Bottom of the lowest band, from local energies, in a tetragonal lattice with space group P4̄2₁m

A particle in the infinite continuum has H = −∇² + V, where

V = −0.2 C₁ − 0.1 C₂ + 0.2 C₃
C₁ = cos z
C₂ = cos x sin z − cos y sin z
C₃ = sin x sin y sin z

The coordinates are the phases bᵢ·r of the cell's reciprocal basis, so ∇² = ∂x² + ∂y² + 0.75∂z², with energies in units of ħ²b₁²/2m. Reciprocal vectors G = (h, j, l) have integer entries, and |G|² = h² + j² + 0.75l². Bound the least energy E₀, which is measured from V's mean.

Bounds are rounded outwards (lower ones down, upper ones up). Percentages come from the printed numbers.

Term by term V ≥ −(0.2×1 + 0.1×2 + 0.2×1) = −0.6, and subdividing the cell proves V ≥ v = −0.321. To improve on E₀ ≥ −0.321, write H = (∇ + ∇S)†·(∇ + ∇S) + ε, with S real and periodic. Here ε = V + ∇²S − |∇S|² is the local energy of exp(−S). The first term is nonnegative and annihilates exp(−S), so min ε ≤ E₀ ≤ max ε (Barta).

Build S from C₁, C₂ and C₃. Each symmetrized wave C below has −∇²C = tC, so its coefficient in ∇Cᵢ·∇Cⱼ is that in CᵢCⱼ times (tᵢ + tⱼ − t)/2.

wave | t | size at most
C₁ | 0.75 | 1
C₂ | 1.75 | 2
C₃ | 2.75 | 1
C₄ = cos x cos y | 2 | 1
C₅ = cos 2z | 3 | 1
C₆ = cos 2x + cos 2y | 4 | 2
C₇ = cos x sin 2z − cos y sin 2z | 4 | 2
C₈ = sin 2x sin y − sin x sin 2y | 5 | 2
C₉ = cos x cos y cos 2z | 5 | 1
C₁₀ = sin x sin y sin 2z | 5 | 1
C₁₁ = cos 2x cos 2z + cos 2y cos 2z | 7 | 2
C₁₂ = cos 2x cos 2y | 8 | 1
C₁₃ = sin 2x sin y cos 2z − sin x sin 2y cos 2z | 8 | 2
C₁₄ = cos 2x cos 2y cos 2z | 11 | 1

C₁² = 1/2 + (1/2) C₅, so |∇C₁|² = 3/8 − (3/8) C₅
C₁C₂ = (1/2) C₇, so ∇C₁·∇C₂ = −(3/8) C₇
C₁C₃ = (1/2) C₁₀, so ∇C₁·∇C₃ = −(3/8) C₁₀
C₂² = 1/2 − C₄ − (1/2) C₅ + (1/4) C₆ + C₉ − (1/4) C₁₁, so |∇C₂|² = 7/8 − (3/4) C₄ − (1/8) C₅ − (1/16) C₆ − (3/4) C₉ + (7/16) C₁₁
C₂C₃ = (1/4) C₈ − (1/4) C₁₃, so ∇C₂·∇C₃ = −(1/16) C₈ + (7/16) C₁₃
C₃² = 1/8 − (1/8) C₅ − (1/8) C₆ + (1/8) C₁₁ + (1/8) C₁₂ − (1/8) C₁₄, so |∇C₃|² = 11/32 − (5/32) C₅ − (3/32) C₆ − (3/32) C₁₁ − (5/32) C₁₂ + (11/32) C₁₄

For S = s₁C₁ + s₂C₂ + s₃C₃, ε has mean −0.375 s₁² − 0.875 s₂² − 0.34375 s₃², and its terms include C₁ times −0.2 − 0.75 s₁, C₂ times −0.1 − 1.75 s₂ and C₃ times 0.2 − 2.75 s₃.

The coefficients −4/15, −2/35 and 4/55 would make ∇²S cancel V. Tuned for a term-by-term estimate, S = −0.26 C₁ − 0.057 C₂ + 0.073 C₃ gives
ε = −0.03002471875 − 0.005 C₁ − 0.00025 C₂ − 0.00075 C₃ + 0.00243675 C₄ + 0.02658878125 C₅ + 0.00070265625 C₆ + 0.011115 C₇ − 0.000520125 C₈ + 0.00243675 C₉ − 0.014235 C₁₀ − 0.00092184375 C₁₁ + 0.00083265625 C₁₂ + 0.003640875 C₁₃ − 0.00183184375 C₁₄.
The waves add up to at most 0.08842 in size, so E₀ ≥ −0.1185.

Tuned for the true minimum, S = −0.22 C₁ − 0.053 C₂ + 0.069 C₃ gives
ε = −0.02224446875 − 0.035 C₁ − 0.00725 C₂ + 0.01025 C₃ + 0.00210675 C₄ + 0.01924503125 C₅ + 0.00062190625 C₆ + 0.008745 C₇ − 0.000457125 C₈ + 0.00210675 C₉ − 0.011385 C₁₀ − 0.00078259375 C₁₁ + 0.00074390625 C₁₂ + 0.003199875 C₁₃ − 0.00163659375 C₁₄.
At (π/2, π/2, 3π/2), ε ≈ −0.0522, and subdivision proves −0.0551 ≤ ε ≤ 0.039 everywhere.

Since min ε is concave in S, it can be maximized numerically, and then proved by subdivision. The listed waves join S in order of their terms' sizes in the last ε above. The shortfall is measured from the upper end of −0.030386 ≤ E₀ ≤ −0.030385, which Ritz's method and a Schur complement give in 631 fully symmetric functions (the ground state is positive, so it has that symmetry).

waves in S | rounded coefficients of C₁, C₂, C₃ | E₀ ≥ | relative shortfall | time
C₁, C₂ and C₃ | −0.22, −0.053, 0.069 | −0.0547 | 80% | 0.1 s
+ C₅, C₇ | −0.25, −0.055, 0.071 | −0.0438 | 44% | 0.2 s
+ C₄, C₁₀, C₁₃ | −0.26, −0.057, 0.072 | −0.0357 | 17% | 0.4 s
+ C₆, C₈, C₉, C₁₁, C₁₂, C₁₄ | −0.26, −0.057, 0.072 | −0.0338 | 11% | 0.5 s
+ 14 more from the previous row's ε | −0.26, −0.057, 0.073 | −0.03087 | 1.6% | 0.9 s

Add one wave to C₁, C₂ and C₃ and optimize again, for six of the eleven others. C₄ with a rounded coefficient of 0.0025 gives E₀ ≥ −0.0536 (removing 4.5% of the shortfall), C₅ with 0.0043 gives −0.0501 (19%) and C₉ with −0.00099 gives −0.0540 (2.9%). C₇, C₁₀ and C₁₃ each remove little or nothing.

Second-order perturbation theory gives −0.2²×(1/2)/0.75 − 0.1²×(1/2)/1.75 − 0.2²×(1/8)/2.75 ≈ −0.03134, which is provably too low, by about 3.1% of |E₀|.